The saturation field of the spin-(½, 1, 1) Heisenberg trimerized chain

Each cell n ∈ ℤ has spins aₙ, bₙ and cₙ of lengths ½, 1 and 1 (ħ = 1), and

H = H₀ − h Sᶻ_total, with H₀ = Σₙ [aₙ·bₙ + bₙ·cₙ + 2 cₙ·aₙ₊₁].

Bracket h_sat, the least h at which the polarized state is a ground state.

Upper bounds are rounded up.

The polarized state has ⟨H₀⟩ = 1/2 + 1 + 2 × 1/2 = 2.5 per cell. A magnon (one spin lowered by a step) of momentum k costs an eigenvalue of h + T, where the Hermitian matrix T has

T_aa = −3, T_bb = −1.5, T_cc = −2, T_ab = 0.5√2, T_ac = √2 e^(−ik), T_bc = 1.

With u = cos k, det(h + T) = h³ − 6.5h² + 10h + 2u − 2. This is h(h − 4)(h − 2.5) at k = 0 and h³ − 6.5h² + 10h − 4 at k = π. Over all k, the largest root in h occurs at k = π. Below it a magnon lowers the energy, so h_sat ≥ h₁ ≈ 4.45819.

For each spin let ν = s − Sᶻ and β = S⁺/√(2s). Then, summing the quadratic form over sites, H = const + β†(h + T)β + V, with

V = Σₙ [ν(aₙ)ν(bₙ) + ν(bₙ)ν(cₙ) + 2 ν(cₙ)ν(aₙ₊₁) + (h − 1.5) ν(bₙ)(ν(bₙ) − 1)/2 + (h − 2) ν(cₙ)(ν(cₙ) − 1)/2].

Every part is nonnegative at h₁, so h_sat = h₁ exactly.

For comparison, H is the sum of the translates of

K = a₂·b₂ + b₁·c₁ + 2 c₁·a₂ − h[aᶻ₂ + (1/2) (bᶻ₁ + bᶻ₂) + cᶻ₁],

whose polarized state lies below all its states with 1, 2, 3 and 4 magnons beyond h ≈ 4.4812, 3.699, 3.099 and 2.437 respectively (no larger number needs more than the highest of these), so h_sat ≤ 4.482. Adding to K the best terms that cancel between translates gives 4.45820.

With coupling g on cₙ·aₙ₊₁, the cluster b₁…a₃ confirms each h₁ as h_sat to 0.00001:

g | h₁ | reached at
−2 | 2.5 | k = 0
0.5 | 2.8280 | k = π
1 | (9 + √17)/4 ≈ 3.2808 | k = π
3 | (13 + √105)/4 ≈ 5.8117 | k = π
4 | 7.2336 | k = π
6 | 10.1544 | k = π